Raising a lower bound with batches of operators: two S–H σ bonds and two lone pairs of the molecule S=[SH2]

The molecule H₂S₂ (SMILES S=[SH2], with its heavy atoms numbered from the left). Its heavy atoms lie in the xy plane. Bond lengths in Å: S2–H3, S2–H4 1.39. We keep 8 electrons in 6 localized RHF/def2-SVP orbitals, and freeze the other 26. Filled in the mean field: 1 = σ(S2–H3), 2 = σ(S2–H4), 3 = pz(S1), 4 = p(S1). Empty: 5 = σ*(S2–H3), 6 = σ*(S2–H4).

Let a_p and b_p remove an up and a down electron from orbital p, and E_pq = a_p†a_q + b_p†b_q. Then H = Σ h_pq E_pq + ½ Σ (pq|rs) (E_pq E_rs − δ_qr E_ps) is defined by these rounded integrals, with h_pq = h_qp and (pq|rs) = (qp|rs) = (rs|pq). Any others are set to zero. That can drop small repulsion integrals, apart from their mean field, which we add to h. With that and the rounding, this H is only a model of the active space. Energies are in millihartree.
h11 = −2967, h22 = −2967, h33 = −2472, h44 = −2457, h55 = −2233, h66 = −2233, h12 = −139, h13 = 46, h14 = 32, h15 = −163, h16 = −65, h23 = −46, h24 = 32, h25 = −65, h26 = −163, h35 = 14, h36 = −14, h45 = 6, h46 = 6, h56 = −2
(11|11) = 621, (11|22) = 364, (11|33) = 230, (11|44) = 221, (11|55) = 526, (11|66) = 345, (22|22) = 621, (22|33) = 230, (22|44) = 221, (22|55) = 345, (22|66) = 526, (33|33) = 442, (33|44) = 401, (33|55) = 237, (33|66) = 237, (44|44) = 457, (44|55) = 228, (44|66) = 228, (55|55) = 502, (55|66) = 328, (66|66) = 502
(12|12) = 15, (13|13) = 6, (15|15) = 127, (16|16) = 14, (23|23) = 6, (25|25) = 14, (26|26) = 127, (34|34) = 24, (35|35) = 15, (36|36) = 15, (45|45) = 7, (46|46) = 7, (56|56) = 13
(11|12) = 19, (11|13) = 22, (11|14) = 12, (11|15) = −37, (11|16) = 17, (11|25) = 24, (11|26) = 60, (11|35) = −42, (11|36) = 21, (11|45) = −27, (11|46) = −10, (11|56) = 16, (22|12) = 19, (22|15) = 60, (22|16) = 24, (22|23) = −22, (22|24) = 12, (22|25) = 17, (22|26) = −37, (22|35) = −21, (22|36) = 42, (22|45) = −10, (22|46) = −27, (22|56) = 16, (33|13) = −11, (33|14) = −6, (33|15) = 23, (33|23) = 11, (33|24) = −6, (33|26) = 23, (33|35) = 34, (33|36) = −34, (33|45) = 17, (33|46) = 17, (33|56) = −11, (44|13) = −10, (44|14) = −8, (44|15) = 23, (44|23) = 10, (44|24) = −8, (44|26) = 23, (44|35) = 30, (44|36) = −30, (44|45) = 23, (44|46) = 23, (44|56) = −6, (55|12) = 9, (55|13) = 17, (55|14) = 10, (55|15) = −51, (55|16) = 8, (55|25) = 15, (55|26) = 57, (55|34) = 6, (55|35) = −40, (55|36) = 17, (55|45) = −25, (55|46) = −9, (55|56) = 8, (66|12) = 9, (66|15) = 57, (66|16) = 15, (66|23) = −17, (66|24) = 10, (66|25) = 8, (66|26) = −51, (66|34) = −6, (66|35) = −17, (66|36) = 40, (66|45) = −9, (66|46) = −25, (66|56) = 8
(12|16) = 12, (12|25) = 12, (12|56) = 11, (13|15) = −19, (14|15) = −12, (15|26) = 25, (15|35) = 11, (15|45) = 8, (16|25) = 10, (16|56) = 12, (23|26) = 19, (24|26) = −12, (25|56) = 12, (26|36) = −11, (26|46) = 8, (35|36) = −10, (35|45) = 8, (36|46) = −8

E₀ is the lowest energy of this finite-basis H for 8 electrons with total spin 0. ⟨H⟩ is linear in the moments γ_pq = ⟨E_pq⟩ and Γ(pq|rs) = ⟨E_pq E_rs⟩ − δ_qr γ_ps, the spin-free one- and two-electron reduced density matrices (RDMs). As H is real, we can take the state to be real, with γ_pq = γ_qp and Γ(pq|rs) = Γ(rs|pq) = Γ(qp|sr). Minimizing ⟨H⟩ over all values of the moments that meet a chosen set of necessary conditions is a semidefinite program, and gives a lower bound (the variational 2-RDM method, or bootstrap).

Our operators are the excitations E_pq, the triplet excitations M_pq = √6 b_p†a_q, the singlet pairs S_pq = b_q a_p + b_p a_q, the triplet pairs T_pq = √6 a_q a_p, the hole pairs S† and T†, and c_p = √2 a_p and c†. The square roots only clear fractions. Averaging a state over all directions of its spin leaves γ and Γ unchanged, so we always do so, for trial states too. Then γ and Γ determine the averages of our operators' products.

The N-representability conditions that we impose are:
- Sum rules, two for the number of electrons and one for the total spin: Σ γ_pp = 8, Σ_r Γ(pq|rr) = 7γ_pq and Σ_r Γ(pr|rq) = −2γ_pq.
- Box bounds: 0 ≤ γ_pp ≤ 2, 0 ≤ Γ(pp|qq) ≤ 4, and any other γ is within ±1 and Γ within ±2.
- ⟨A†A⟩ ≥ 0 for each single operator A above.
- The square O†O has ⟨O†O⟩ ≥ 0 for every real combination O of the operators in a chosen basis, so that their moment matrix ⟨A†B⟩ is positive semidefinite. It has a block for each type of operator, and the constant 1 counts as type E. Complete blocks give the P (S, T), Q (S†, T†) and G (E, M) conditions.

This H is small enough to diagonalize, so we do that first. To make a trial state, we take the main kets of the exact lowest state, and optimize and round their amplitudes. This trial state, which we don't normalize, gives an upper bound. In its kets, pq creates the singlet pair a_p†b_q† + a_q†b_p†, and pp creates a_p†b_p†.
ψ = 500|11 22 33 44⟩ − 49|11 33 44 66⟩ − 49|22 33 44 55⟩ − 8|11 23 44 66⟩ + 8|13 22 44 55⟩ − 7|11 22 44 55⟩ − 7|11 22 44 66⟩ + 6|11 22 44 56⟩ + 6|12 33 44 56⟩ + 5|11 24 33 66⟩ + 5|14 22 33 55⟩ + 5|33 44 55 66⟩ + 4|11 22 34 55⟩ − 4|11 22 34 66⟩ − 4|11 33 44 55⟩ − 4|12 33 44 55⟩ − 4|12 33 44 66⟩ − 4|22 33 44 66⟩ − 3|11 22 33 55⟩ − 3|11 22 33 66⟩ − 3|11 22 35 44⟩ + 3|11 22 36 44⟩ + 2|11 33 44 56⟩ − 2|15 26 33 44⟩ + 2|22 33 44 56⟩ + |11 23 44 56⟩ − |13 22 44 56⟩
Its energy is U ≈ −13047.605, and its correlation energy, counted from its first ket, is 29. The orbitals hold 1.98, 1.98, 2.00, 2.00, 0.02 and 0.02 electrons. By the gap we mean U minus the lower bound, and by a gain or loss a rise or fall of the lower bound. We also solve with complete blocks beforehand, and use that bound and E₀ to judge our progress and decide when to stop.

We start with these operators in the basis:
Complete blocks: S, T
The bound is then −14111.

For a large molecule, one solve for each operator is too slow, so here we add batches of up to 6. A candidate is an operator or small group that would give its block a negative eigenvalue at the minimizer, and its square is that of the lowest eigenvector. In each round we shortlist up to 80 candidates, by cheap estimates that use ψ. Choices are made before rounding, and ties or very near ties are broken arbitrarily. Gains, losses and computed bounds follow from the rounded gaps, so a very small gain or loss shows as zero. Moments, matrix entries, weights and other diagnostics are each rounded from unrounded values, so they can disagree in the last digits, or show as zero when small. Numbers are computed in floating point unless they are called proved. Proved bounds are rounded outwards, and the windows between them come from the printed numbers, as do percentages. By the minimizer we mean the optimal moments, taken near their analytic centre if they aren't unique.

If a square averages to −v at the minimizer, forcing it up to zero should raise the bound by about kv²/2, where k is its stiffness. A new operator often gains more than that, since it allows other squares too. One extra solve gives the stiffness of every square: 1/k = gᵀ(∇²Φ)⁻¹g, where g is the gradient of that average with respect to the independent moments, and Φ = −μ Σ log det is the interior-point solver's barrier, summed over the blocks and scalar inequalities, at the central path's point with μ = gap/200.

Candidates can overlap, if they push the minimizer the same way. With C_ij = g_iᵀ(∇²Φ)⁻¹g_j, the overlap of two is C_ij/√(C_ii C_jj), and a batch's joint estimate is the maximum of w·v − wᵀCw/2 over weights w ≥ 0. We fill batches in several ways: by violation per operator, by estimate per operator, by whatever adds most to the joint estimate per operator, and by estimate within each of the two most promising blocks, if that gives a full batch that is new. To offset the factors √6, we divide the violations in blocks M, T and T† by 3 before comparing them. We then solve again for each batch and keep the best. The gains of single candidates and pairs are shown only for comparison, and the pairs are mostly those with the lowest and highest overlaps.

The dual solution is a certificate: it writes ⟨H⟩ as the bound plus nonnegative terms, such as weighted squares. A term's slack is its value in ψ, so the slacks add up to the gap and show where the bound, or ψ, falls short. In a tight certificate, an operator's square can therefore have a large weight only if the operator nearly annihilates ψ. A certificate's split into squares isn't unique, so squares that we quote in different places can come from different splits.

Round 1. The gap is 1063.
Slack in each block or other part of the certificate, leaving out any that rounds to zero: box bounds 94, single operators 7, S 505, T 457.
Terms with most slack, taking at most one from each block: the square of T34 − 0.68 T45 + 0.68 T46 + 0.38 T35 + … with weight 33 has 204; the square of S15 + S26 − 0.77 S13 + 0.77 S23 + … with weight 26 has 116.
The off-diagonal moments that lower the minimizer's energy most, relative to ψ, are γ12 = 0.68 (0.00 in ψ; coefficient −278 in ⟨H⟩, counting every term with this moment), Γ(11|26) = −1.50 (0.00 in ψ; coefficient 120 in ⟨H⟩), Γ(15|22) = −1.50 (0.00 in ψ; coefficient 120 in ⟨H⟩) and Γ(35|44) = −1.24 (−0.02 in ψ; coefficient 60 in ⟨H⟩).
The candidates in any of the batches:
add | lowest eigenvector of the enlarged matrix | eigenvalue −v | eigenvector's square in ψ | k | kv²/2 | gain
E13, E23 | 0.7 E13 + 0.7 E23 | −1.7 | 0.02 | 44 | 64 | 19
E34, E43 | 0.7 E43 + 0.7 E34 | −1.3 | <0.01 | 79 | 67 | 24
M14, M24 | 0.7 M14 + 0.7 M24 | −3.3 | 0.05 | 17 | 93 | 39
S33†, S44† | 0.7 S33† + 0.7 S44† | −3.1 | <0.01 | 22 | 106 | 29
T34†, T45† | 0.7 T34† − 0.7 T45† | −2.3 | <0.01 | 48 | 127 | 70
Some pairs of them:
one | other | overlap | gain from both
E13, E23 | M14, M24 | 0.19 | 42
E13, E23 | T34†, T45† | −0.09 | 101
E34, E43 | M14, M24 | −0.03 | 73
E34, E43 | S33†, S44† | 0.98 | 29
The batches:
filled by | candidates | sum of estimates | joint estimate | gain
most violated | S33†, S44†; E13, E23; E34, E43 | 237 | 169 | 56
highest estimates | T34†, T45†; S33†, S44†; M14, M24 | 326 | 326 | 153
best joint estimate | T34†, T45†; M14, M24; S33†, S44† | 326 | 326 | 153
We keep M14, M24, S33†, S44†, T34† and T45†. Since M14 puts an electron into the nearly full σ(S2–H3), it nearly annihilates ψ, and its square averages to only 0.062 there. The new certificate has M14 in the square of M14 + 0.71 M24, with weight 14.

Round 2. The gap is 910.
The candidates in any of the batches:
add | eigenvector | −v | in ψ | k | kv²/2 | gain
E12, E33 | 0.9 E12 − 0.4 E33 | −0.95 | 0.74 | 170 | 77 | 57
E21, E31, E41, E43 | 0.6 E31 − 0.5 E41 + 0.5 E21 − 0.4 E43 | −3.6 | <0.01 | 14 | 91 | 42
S11† | 0.7 S11† + 0.7 S33† − 0.03 S44† | −3.1 | 0.03 | 4.1 | 20 | 9
S12† | 0.7 S12† + 0.6 S44† + 0.3 S33† | −1.5 | <0.01 | 5.9 | 7 | 1
S13† | 0.7 S33† − 0.7 S13† − 0.04 S44† | −1.5 | <0.01 | 16 | 18 | 10
S14† | 0.7 S14† − 0.5 S44† − 0.5 S33† | −2.2 | <0.01 | 8.4 | 20 | 9
S23† | 0.7 S23† + 0.6 S33† − 0.4 S44† | −1.1 | <0.01 | 13 | 8 | 4
T12† | 0.7 T34† + 0.7 T12† + 0.1 T45† | −3.7 | <0.01 | 5.4 | 37 | 19
T14† | 0.7 T14† − 0.7 T34† + 0.2 T45† | −3.1 | <0.01 | 11 | 53 | 28
T24† | 0.7 T24† + 0.7 T34† + 0.2 T45† | −3.2 | <0.01 | 10 | 51 | 32
T35† | 0.8 T34† + 0.6 T35† − 0.1 T45† | −1.9 | <0.01 | 26 | 47 | 42
T36† | 0.7 T36† + 0.7 T34† + 0.07 T45† | −1.7 | <0.01 | 23 | 33 | 24
T46† | 0.7 T34† + 0.7 T46† + 0.1 T45† | −2.3 | <0.01 | 45 | 119 | 78
Some pairs of them:
one | other | overlap | gain from both
E12, E33 | T12† | −0.03 | 79
E21, E31, E41, E43 | S14† | 0.36 | 43
S12† | S14† | 0.41 | 16
S13† | S23† | −0.35 | 32
The batches:
filled by | candidates | sum of estimates | joint estimate | gain
most violated | S11†; S14†; S13†; S12†; T12†; S23† | 110 | 95 | 98
highest estimates | T46†; T14†; T24†; T35†; E12, E33 | 347 | 367 | 232
best joint estimate | T46†; T14†; T24†; E12, E33; T35† | 347 | 367 | 232
block T† only | T46†; T14†; T24†; T35†; T12†; T36† | 340 | 346 | 252
block E only | E12, E33; E21, E31, E41, E43 | 168 | 158 | 99
We keep T12†, T14†, T24†, T35†, T36† and T46†. Since T35† puts an electron into the nearly full pz(S1), it nearly annihilates ψ, and its square averages to only 0.0041 there. The new certificate has T35† in the square of T34† + 0.21 T35† − 0.18 T45† + 0.17 T46† + …, with weight 82, and its cross terms with T35† supply all of the coefficient 34 of Γ(33|45) in ⟨H⟩.

Round 3. The gap is 658.
Slack by part: box bounds 76, single operators 9, M 1, S 445, T 127.
Terms with most slack: the square of S15 + S26 − 0.7 S13 + 0.7 S23 + … with weight 22 has 120; 38(2 − Γ(12|33)) has 76.
The candidates in any of the batches:
add | eigenvector | −v | in ψ | k | kv²/2 | gain
E12, E33 | 0.9 E12 − 0.4 E33 | −0.86 | 0.68 | 260 | 96 | 58
M11 | 0.7 M11 − 0.7 M14 − 0.3 M24 | −2.0 | 0.04 | 6.0 | 12 | 9
M12, M21 | 0.6 M12 − 0.6 M21 − 0.3 M14 + 0.3 M24 | −5.5 | 0.07 | 1.6 | 24 | 14
M13 | 0.7 M13 + 0.5 M14 + 0.5 M24 | −2.6 | 0.06 | 7.0 | 24 | 12
M23 | 0.7 M23 − 0.5 M24 − 0.5 M14 | −2.6 | 0.06 | 7.0 | 24 | 12
M33 | 0.7 M33 + 0.5 M14 + 0.5 M24 | −3.7 | 0.03 | 4.5 | 31 | 15
S11†, S22† | 0.6 S11† + 0.6 S22† + 0.4 S33† − 0.05 S44† | −3.7 | 0.04 | 4.6 | 31 | 24
S12† | 0.7 S12† + 0.7 S33† + 0.2 S44† | −1.3 | <0.01 | 4.7 | 4 | 2
S14† | 0.7 S14† − 0.6 S33† − 0.4 S44† | −1.5 | <0.01 | 7.3 | 8 | 3
S24† | 0.7 S24† − 0.6 S33† − 0.4 S44† | −1.5 | <0.01 | 7.3 | 8 | 3
T13† | 0.7 T13† + 0.5 T36† + 0.3 T35† − 0.3 T34† + … | −2.0 | <0.01 | 16 | 32 | 28
T23† | 0.7 T23† + 0.5 T35† + 0.3 T36† − 0.3 T34† + … | −2.0 | <0.01 | 16 | 32 | 28
Some pairs of them:
one | other | overlap | gain from both
M12, M21 | S11†, S22† | 0.65 | 27
M13 | T23† | −0.16 | 61
M23 | S14† | 0.03 | 15
S12† | S14† | 0.41 | 7
The batches:
filled by | candidates | sum of estimates | joint estimate | gain
most violated | S11†, S22†; S14†; S24†; S12†; M33 | 82 | 77 | 130
highest estimates | E12, E33; T13†; T23†; M33; M13 | 215 | 196 | 138
best joint estimate | E12, E33; T23†; M13; M23; T13† | 208 | 215 | 158
block M only | M33; M13; M23; M12, M21; M11 | 115 | 87 | 166
We keep M11, M12, M13, M21, M23 and M33.

Round 4. The gap is 492.
Slack by part: box bounds 3, single operators 5, M 8, S 350, T 126.
Terms with most slack: the square of S26 + 0.58 S23 − 0.48 S22 − 0.44 S66 + … with weight 58 has 95; the square of T16 + 0.97 T12 − 0.86 T25 − 0.7 T26 + … with weight 12 has 70.
The candidates in any of the batches:
add | eigenvector | −v | in ψ | k | kv²/2 | gain
M16 | 0.7 M16 − 0.5 M13 − 0.3 M12 − 0.2 M21 + … | −1.4 | 0.02 | 15 | 15 | 19
M22 | 0.7 M22 + 0.5 M23 − 0.5 M24 + 0.1 M13 + … | −2.8 | 0.04 | 7.6 | 30 | 31
M25 | 0.7 M25 − 0.5 M21 + 0.4 M23 + 0.2 M11 + … | −1.7 | 0.03 | 16 | 23 | 23
M31 | 0.7 M31 + 0.4 M13 + 0.3 M14 + 0.3 M33 + … | −3.8 | 0.02 | 3.0 | 22 | 23
M34 | 0.7 M34 + 0.5 M11 − 0.4 M14 + 0.2 M13 + … | −3.6 | 0.01 | 4.4 | 29 | 21
M36 | 0.7 M36 + 0.4 M33 + 0.3 M12 − 0.3 M23 + … | −1.9 | 0.02 | 11 | 20 | 20
M43 | 0.7 M43 − 0.5 M13 + 0.5 M11 − 0.2 M24 + … | −3.9 | 0.02 | 4.6 | 35 | 21
S11† | 0.7 S11† − 0.6 S33† − 0.4 S44† | −1.5 | 0.01 | 3.1 | 3 | 1
S13† | 0.7 S13† − 0.6 S33† + 0.3 S44† | −1.4 | <0.01 | 15 | 15 | 15
S14† | 0.7 S14† − 0.6 S44† − 0.4 S33† | −1.4 | <0.01 | 8.7 | 9 | 12
S22† | 0.7 S22† + 0.6 S33† + 0.4 S44† | −1.9 | 0.03 | 2.5 | 5 | 2
S24† | 0.7 S44† − 0.7 S24† + 0.05 S33† | −1.7 | <0.01 | 14 | 20 | 15
S35† | 0.7 S33† + 0.7 S35† − 0.06 S44† | −1.0 | <0.01 | 53 | 27 | 19
S36† | 0.7 S33† − 0.7 S36† + … | −0.81 | 0.002 | 52 | 17 | 16
T13† | 0.7 T13† + 0.6 T14† − 0.3 T34† + 0.2 T36† + … | −3.6 | <0.01 | 10 | 65 | 51
T15† | 0.7 T15† + 0.5 T12† − 0.4 T45† − 0.3 T35† + … | −2.1 | <0.01 | 14 | 31 | 29
T16† | 0.7 T16† − 0.4 T36† − 0.4 T46† + 0.3 T24† + … | −2.4 | 0.02 | 8.3 | 24 | 22
T23† | 0.7 T23† − 0.6 T24† + 0.3 T35† − 0.2 T12† + … | −3.5 | <0.01 | 8.6 | 53 | 47
T25† | 0.7 T25† − 0.4 T12† + 0.3 T35† + 0.3 T14† + … | −1.3 | 0.02 | 10 | 8 | 11
T26† | 0.7 T26† − 0.6 T12† + 0.2 T36† − 0.1 T45† + … | −1.3 | <0.01 | 17 | 14 | 16
Some pairs of them:
one | other | overlap | gain from both
M34 | T13† | 0.57 | 58
M43 | T13† | 0.60 | 55
S11† | S14† | −0.35 | 13
S13† | T26† | 0.03 | 32
The batches:
filled by | candidates | sum of estimates | joint estimate | gain
most violated | S22†; S24†; S11†; S14†; S13†; M43 | 87 | 62 | 53
highest estimates | T13†; T23†; M43; T15†; M22; M34 | 243 | 105 | 123
best joint estimate | T13†; M25; M16; T15†; S36†; S35† | 178 | 201 | 171
block T† only | T13†; T23†; T15†; T16†; T26†; T25† | 195 | 134 | 143
block M only | M43; M22; M34; M25; M31; M36 | 159 | 110 | 141
We keep M16, M25, S35†, S36†, T13† and T15†.

Round 5. The gap is 321.
Slack by part: single operators 4, M 9, S 264, T 44.
Off the diagonal, the energy is lowered most by Γ(11|26) = −0.73 (0.00 in ψ; coefficient 120 in ⟨H⟩), Γ(15|22) = −0.54 (0.00 in ψ; coefficient 120 in ⟨H⟩), Γ(22|23) = 1.28 (0.00 in ψ; coefficient −44 in ⟨H⟩) and Γ(15|15) = −0.61 (−0.19 in ψ; coefficient 127 in ⟨H⟩).
The candidates in any of the batches:
add | eigenvector | −v | in ψ | k | kv²/2 | gain
E22, E23, E44 | 0.7 E23 − 0.5 E22 + 0.5 E44 | −1.3 | 0.04 | 110 | 93 | 38
E24, E34 | 0.7 E24 + 0.7 E34 | −1.1 | 0.01 | 83 | 50 | 35
M15 | 0.7 M15 + 0.4 M13 + 0.4 M11 + 0.3 M21 + … | −1.7 | 0.04 | 15 | 22 | 29
M22 | 0.7 M23 + 0.7 M22 − 0.2 M25 + 0.05 M16 + … | −3.1 | 0.04 | 18 | 86 | 52
M26 | 0.7 M26 + 0.5 M24 + 0.4 M12 − 0.3 M23 + … | −1.3 | 0.06 | 9.2 | 8 | 19
M31 | 0.7 M31 − 0.6 M23 + 0.2 M14 − 0.2 M13 + … | −3.7 | 0.03 | 0.93 | 6 | 9
M32 | 0.7 M32 − 0.7 M13 − 0.2 M23 − 0.1 M33 + … | −3.5 | 0.03 | 0.80 | 5 | 6
M41 | 0.7 M41 + 0.7 M14 + 0.2 M13 − 0.1 M21 + … | −4.1 | 0.03 | 1.3 | 11 | 5
M44 | 0.7 M23 − 0.7 M44 − 0.2 M25 − 0.09 M24 + … | −2.5 | 0.03 | 16 | 50 | 38
S11† | 0.7 S11† − 0.7 S44† + 0.2 S33† − 0.07 S35† + … | −2.8 | 0.02 | 2.4 | 9 | 5
S12† | 0.7 S12† + 0.7 S33† + 0.1 S44† − 0.03 S35† + … | −2.2 | <0.01 | 1.9 | 5 | 1
S22† | 0.7 S22† + 0.4 S33† − 0.4 S44† + 0.4 S36† + … | −1.2 | 0.02 | 3.2 | 2 | 6
S24† | 0.7 S24† − 0.6 S44† − 0.3 S36† − 0.2 S33† + … | −0.90 | <0.001 | 13 | 5 | 7
T16† | 0.7 T16† − 0.4 T13† − 0.4 T36† + 0.2 T12† + … | −1.0 | 0.02 | 18 | 9 | 13
Some pairs of them:
one | other | overlap | gain from both
M32 | S12† | 0.95 | 6
M41 | M44 | 0.02 | 48
M41 | S11† | 0.93 | 7
M41 | S22† | −0.20 | 12
The batches:
filled by | candidates | sum of estimates | joint estimate | gain
most violated | S11†; S12†; M41; M31; M32; S22† | 38 | 18 | 32
highest estimates | M22; M44; E22, E23, E44; M15 | 251 | 120 | 81
best joint estimate | M22; E24, E34; M15; S24†; T16† | 172 | 171 | 100
block M only | M22; M44; M15; M41; M26; M31 | 183 | 132 | 171
We keep M15, M22, M26, M31, M41 and M44.

Round 6. The gap is 150.3.
Terms with most slack: the square of S66 + 0.58 S55 + 0.46 S22 − 0.43 S26 + … with weight 53 has 36; the square of T56 − 0.66 T25 + 0.49 T16 + 0.38 T12 + … with weight 20 has 17.
Off the diagonal, the energy is lowered most by Γ(11|26) = −0.56 (0.00 in ψ; coefficient 120 in ⟨H⟩), Γ(26|26) = −0.69 (−0.19 in ψ; coefficient 127 in ⟨H⟩), Γ(15|15) = −0.56 (−0.19 in ψ; coefficient 127 in ⟨H⟩) and Γ(15|22) = −0.37 (0.00 in ψ; coefficient 120 in ⟨H⟩).
The candidates in any of the batches:
add | eigenvector | −v | in ψ | k | kv²/2 | gain
M32 | 0.7 M32 − 0.6 M24 − 0.2 M23 + 0.2 M22 + … | −2.5 | 0.03 | 1.6 | 5.0 | 10.0
M34 | 0.7 M34 − 0.4 M13 − 0.4 M44 + 0.3 M33 + … | −2.9 | 0.02 | 0.92 | 3.9 | 3.2
M35 | 0.7 M35 − 0.4 M44 + 0.4 M12 − 0.3 M13 + … | −0.76 | 0.016 | 7.1 | 2.1 | 3.9
M36 | 0.7 M36 − 0.4 M22 − 0.4 M13 − 0.3 M12 + … | −1.7 | 0.02 | 4.1 | 5.9 | 14.0
M42 | 0.7 M42 + 0.6 M24 − 0.3 M23 − 0.1 M22 + … | −4.6 | 0.03 | 1.0 | 11 | 10.4
M43 | 0.7 M43 − 0.4 M31 − 0.4 M44 + 0.3 M33 + … | −3.1 | 0.01 | 1.0 | 4.8 | 5.8
M45 | 0.7 M45 + 0.3 M23 − 0.3 M31 − 0.3 M44 + … | −1.0 | 0.02 | 7.8 | 3.9 | 5.7
M46 | 0.7 M46 − 0.5 M44 + 0.3 M11 − 0.2 M13 + … | −1.4 | 0.01 | 6.3 | 6.2 | 11.5
M62 | 0.7 M26 + 0.5 M24 − 0.4 M62 + 0.2 M22 + … | −0.94 | 0.59 | 20 | 8.8 | 18.9
S14† | 0.7 S33† + 0.7 S14† + 0.1 S35† + 0.08 S36† + … | −1.2 | <0.01 | 1.5 | 1.1 | 0.8
S22† | 0.7 S22† − 0.7 S44† + 0.1 S33† − 0.04 S35† + … | −2.7 | 0.02 | 1.6 | 5.8 | 3.7
S23† | 0.6 S23† + 0.6 S44† + 0.3 S33† + 0.3 S36† + … | −0.60 | 0.001 | 2.7 | 0.5 | 7.3
S34† | 0.7 S34† + 0.5 S44† − 0.5 S33† + 0.1 S36† + … | −1.6 | <0.01 | 4.3 | 5.5 | 4.7
S45† | 0.7 S45† + 0.6 S44† + 0.3 S33† − 0.3 S36† + … | −0.38 | 0.001 | 26 | 1.9 | 4.4
S46† | 0.7 S46† + 0.7 S44† − 0.3 S33† + 0.06 S36† + … | −0.82 | <0.001 | 31 | 10 | 12.3
S56† | 0.9 S33† − 0.3 S56† − 0.2 S44† + 0.2 S36† + … | −0.19 | 0.17 | 64 | 1.2 | 2.5
S66† | 0.9 S44† + 0.3 S66† + 0.2 S36† − 0.06 S33† + … | −0.45 | 0.42 | 17 | 1.7 | 4.0
T26† | 0.7 T26† + 0.5 T46† − 0.3 T24† − 0.2 T13† + … | −0.55 | 0.001 | 18 | 2.7 | 4.4
Some pairs of them:
one | other | overlap | gain from both
M34 | M43 | 0.91 | 7.3
M36 | S45† | 0.01 | 17.8
M42 | S22† | 0.94 | 12.0
M42 | S23† | −0.61 | 18.2
The batches:
filled by | candidates | sum of estimates | joint estimate | gain
most violated | S22†; S34†; M42; S14†; M43; M34 | 32.1 | 15 | 24.2
highest estimates | M42; S46†; M62; M46; M36; S22† | 47.7 | 24 | 53.6
best joint estimate | M42; S23†; M45; S46†; M35; T26† | 30.2 | 43 | 41.4
block M only | M42; M62; M46; M36; M32; M43 | 41.7 | 24 | 63.8
block S† only | S46†; S22†; S34†; S45†; S66†; S56† | 26.1 | 19 | 87.5
We keep S22†, S34†, S45†, S46†, S56† and S66†. To see why S22† and S66† go together, note that S22†|11 33 44 66⟩ = S66†|11 22 33 44⟩. These kets have amplitudes −49 and 500 in ψ, so they cancel in S22† + 0.098 S66†. Its square averages to 0.00043 in ψ, against 0.038 for S22† alone. The new certificate has S66† in the square of S22† + 0.17 S66† − 0.1 S34† + 0.1 S33† + …, with weight 123, and its cross terms with S66† supply 86 of the coefficient 127 of Γ(26|26) in ⟨H⟩.

Round 7. The gap is 62.8.
Slack by part: single operators 3, M 9, S 32, S† 3, T 16.
Terms with most slack: the square of S55 + 0.29 S11 − 0.27 S15 + 0.16 S66 + … with weight 109 has 16; the square of T56 − 0.4 T25 + 0.27 T12 + 0.15 T16 + … with weight 27 has 12.
Off the diagonal, the energy is lowered most by Γ(15|26) = −0.90 (−0.04 in ψ; coefficient 50 in ⟨H⟩), Γ(15|15) = −0.51 (−0.19 in ψ; coefficient 127 in ⟨H⟩) and Γ(15|22) = −0.22 (0.00 in ψ; coefficient 120 in ⟨H⟩).
The candidates in any of the batches:
add | eigenvector | −v | in ψ | k | kv²/2 | gain
E13, E16 | 0.7 E13 − 0.7 E16 | −0.42 | 0.012 | 36 | 3.2 | 3.5
E15, E62 | 0.9 E15 + 0.4 E62 | −0.31 | 0.28 | 150 | 7.2 | 8.1
E26, E51 | 0.9 E26 + 0.4 E51 | −0.30 | 0.29 | 140 | 6.3 | 7.6
M34 | 0.7 M34 + 0.5 M13 + 0.4 M41 + 0.3 M23 + … | −4.9 | 0.02 | 0.25 | 3.0 | 1.6
M36 | 0.7 M36 − 0.5 M22 + 0.4 M11 + 0.2 M12 + … | −1.2 | 0.01 | 7.2 | 5.2 | 5.4
M43 | 0.7 M43 + 0.5 M31 + 0.5 M14 − 0.2 M24 + … | −4.7 | 0.02 | 0.23 | 2.5 | 2.7
M51 | 0.9 M15 + 0.4 M31 − 0.3 M51 + 0.2 M41 + … | −0.38 | 0.17 | 85 | 6.1 | 13.4
M52 | M16 − 0.2 M52 − 0.1 M25 + 0.07 M24 + … | −0.22 | 0.24 | 130 | 3.1 | 5.6
M62 | 0.8 M26 − 0.3 M23 + 0.3 M22 − 0.1 M62 + … | −0.081 | 0.024 | 550 | 1.8 | 2.0
M65 | 0.7 M65 + 0.5 M41 − 0.4 M21 − 0.3 M13 + … | −0.33 | 0.041 | 36 | 2.0 | 3.6
S13† | 0.7 S44† − 0.7 S13† + 0.03 S45† + 0.03 S33† + … | −2.1 | <0.01 | 0.39 | 0.9 | 1.5
S14† | 0.7 S33† − 0.7 S14† − 0.04 S35† − 0.03 S45† + … | −2.1 | <0.01 | 0.67 | 1.5 | 1.6
S23† | 0.7 S23† + 0.7 S44† − 0.2 S46† − 0.1 S34† + … | −1.0 | <0.01 | 0.55 | 0.3 | 4.2
S24† | 0.7 S24† − 0.7 S33† + 0.1 S35† − 0.06 S36† + … | −1.3 | <0.01 | 0.56 | 0.5 | 1.3
T56† | 0.9 T12† − 0.3 T36† + 0.2 T56† − 0.1 T35† + … | −0.35 | 0.34 | 54 | 3.3 | 4.9
Some pairs of them:
one | other | overlap | gain from both
E15, E62 | E26, E51 | 0.94 | 22.8
M34 | M43 | 0.86 | 3.3
M51 | S13† | 0.00 | 14.3
S14† | S24† | −0.22 | 3.3
The batches:
filled by | candidates | sum of estimates | joint estimate | gain
most violated | S14†; S13†; M34; M43; S24†; S23† | 8.7 | 3.8 | 10.9
highest estimates | M51; M36; E15, E62; T56†; M52 | 24.9 | 18 | 31.0
best joint estimate | M51; M36; M34; E15, E62; M62 | 23.3 | 23 | 33.1
block M only | M51; M36; M52; M34; M43; M65 | 21.9 | 19 | 30.3
block E only | E15, E62; E26, E51; E13, E16 | 16.7 | 11 | 28.3
We keep E15, E62, M34, M36, M51 and M62. The new certificate has E62 in the square of E15 + 0.19 E62, with weight 78, and its cross terms with E62 supply 30 of the coefficient 50 of Γ(15|26) in ⟨H⟩.

Round 8. The gap is 29.66.
Slack by part: single operators 1.1, E 6.1, M 8.1, S 9.8, S† 1.5, T 2.7, T† 0.4.
The candidates in any of the batches:
add | eigenvector | −v | in ψ | k | kv²/2 | gain
E26 | 0.7 E15 + 0.7 E26 + 0.2 E62 | −0.15 | 0.049 | 210 | 2.4 | 3.08
E31 | 0.9 E15 − 0.3 E31 + 0.2 E62 | −0.0037 | 0.072 | 4000 | 0.03 | 0.14
E34, E42 | 0.7 E42 + 0.7 E34 − 0.1 E62 − 0.06 E15 | −0.48 | 0.030 | 1.4 | 0.16 | 0.72
E36 | 0.7 E15 + 0.7 E36 + 0.1 E62 | −0.039 | 0.032 | 91 | 0.07 | 0.18
E42 | 0.7 E42 − 0.7 E15 − 0.2 E62 | −0.054 | 0.10 | 170 | 0.25 | 0.67
E43 | 0.8 E15 + 0.6 E43 + 0.2 E62 | −0.050 | 0.050 | 46 | 0.06 | 0.09
E46 | 0.7 E15 − 0.7 E46 + 0.1 E62 | −0.081 | 0.037 | 130 | 0.43 | 0.57
E51 | E15 + 0.2 E62 + 0.2 E51 | −0.066 | 0.073 | 4300 | 9.4 | 6.38
M32 | 0.7 M32 + 0.5 M34 + 0.4 M22 − 0.2 M33 + … | −0.27 | 0.007 | 20 | 0.73 | 3.44
M42 | 0.7 M42 − 0.7 M34 + 0.05 M44 − 0.04 M22 + … | −1.4 | <0.01 | 0.15 | 0.15 | 1.03
M43 | 0.7 M43 − 0.7 M24 − 0.09 M26 + 0.07 M23 + … | −1.4 | 0.03 | 0.16 | 0.16 | 0.42
M46 | 0.7 M46 + 0.5 M22 − 0.3 M11 − 0.2 M13 + … | −0.46 | 0.011 | 4.8 | 0.51 | 1.58
M52 | 0.9 M16 + 0.2 M25 + 0.1 M44 − 0.1 M52 + … | −0.055 | 0.048 | 510 | 0.77 | 1.78
M56 | 0.7 M56 + 0.5 M14 − 0.4 M12 − 0.3 M36 + … | −0.15 | 0.054 | 60 | 0.68 | 1.47
M61 | 0.6 M25 + 0.4 M16 + 0.3 M41 − 0.1 M61 + … | −0.056 | 0.053 | 290 | 0.45 | 1.04
M65 | 0.6 M65 + 0.5 M41 − 0.5 M21 − 0.4 M31 + … | −0.20 | 0.033 | 55 | 1.1 | 1.72
S15† | 0.7 S15† + 0.4 S33† + 0.4 S34† + 0.3 S44† + … | −0.17 | 0.002 | 32 | 0.46 | 0.89
S23† | 0.7 S23† + 0.7 S44† − 0.05 S34† − 0.05 S22† + … | −1.0 | <0.01 | 0.34 | 0.17 | 2.55
S24† | 0.7 S24† + 0.4 S22† − 0.4 S44† + 0.3 S34† + … | −0.083 | 0.0016 | 210 | 0.72 | 1.64
S55† | 0.6 S33† + 0.5 S22† + 0.5 S34† + 0.1 S55† + … | −0.036 | 0.029 | 860 | 0.56 | 1.63
T26† | 0.7 T26† + 0.6 T24† + 0.3 T34† + 0.2 T46† + … | −0.34 | 0.001 | 10 | 0.58 | 1.20
Some pairs of them:
one | other | overlap | gain from both
E36 | M65 | 0.41 | 2.05
E43 | M65 | −0.25 | 2.00
M42 | S23† | 1.00 | 4.44
M43 | S23† | 1.00 | 3.16
The batches:
filled by | candidates | sum of estimates | joint estimate | gain
most violated | S23†; M42; M43; E34, E42; S15† | 1.10 | 0.62 | 6.50
highest estimates | E51; E26; M65; M52; M32; S24† | 15.12 | 10 | 13.98
best joint estimate | E51; T26†; S55†; S24†; E31; M32 | 12.02 | 13 | 15.30
block E only | E51; E26; E46; E42; E36; E43 | 12.61 | 10 | 9.63
block M only | M65; M52; M32; M56; M46; M61 | 4.24 | 2.7 | 9.01
We keep E31, E51, M32, S24†, S55† and T26†. Note that E15|22 33 44 55⟩ = E51|11 22 33 44⟩. These kets have amplitudes −49 and 500 in ψ, so they cancel in E15 + 0.098 E51. Its square averages to 0.0017 in ψ, against 0.021 for E15 alone. The new certificate has E51 in the square of E15 − 0.21 E31 + 0.14 E51 + 0.08 E62, with weight 227, and its cross terms with E51 supply 63 of the coefficient 127 of Γ(15|15) in ⟨H⟩.

With 48 operators added, the bound is −13061.97 and the gap is 14.36. We stop here to keep the program small.

To judge what completing one block would gain, we can add up kv²/2 over the negative eigenvectors that it would have at the last minimizer:
block | lowest eigenvalue | Σ kv²/2 | gain
E | −0.59 | 1.7 | 11.51
M | −1.7 | 1.2 | 5.43
S† | −1.1 | 3.4 | 9.27
T† | −0.81 | 0.32 | 3.34
Completing every block, which gives all of P, Q and G, would leave a gap of 1.231. Adding the T1 and T2 conditions as well, ⟨O†O + OO†⟩ ≥ 0 for every cubic O, would leave 0.182.

The sum-of-squares certificate for the conditions that we chose, rounded to rational numbers and verified in exact arithmetic, proves E₀ ≥ −13061.97. These are some of its main squares:
weight | operator | slack
227 | E15 − 0.21 E31 + 0.14 E51 + 0.08 E62 | 2.5
139 | S22† + 0.2 S36† + 0.13 S66† + 0.11 S24† + … | 0.6
68 | S66 − 0.37 S26 + 0.12 S22 + 0.1 S36 + … | 1.1
59 | S55 − 0.52 S15 − 0.19 S35 + 0.13 S11 + … | 1.2
41 | M15 + 0.35 M11 + 0.23 M13 − 0.21 M31 + … | 0.6
27 | M26 − 0.51 M44 − 0.47 M33 + 0.37 M32 + … | 0.2
Note that S66|11 33 44 66⟩ = S22|11 22 33 44⟩. These kets have amplitudes −49 and 500 in ψ, so they cancel in S66 + 0.098 S22. Its square averages to 0.0050 in ψ, against 0.043 for S66 alone.

With the trial state, we have proved −13061.97 ≤ E₀ ≤ −13047.60, a window of 14.37, or 50% of ψ's correlation energy. Our earlier diagonalization gave E₀ ≈ −13047.78, so the lower bound is off by 14.19 and the upper by 0.18.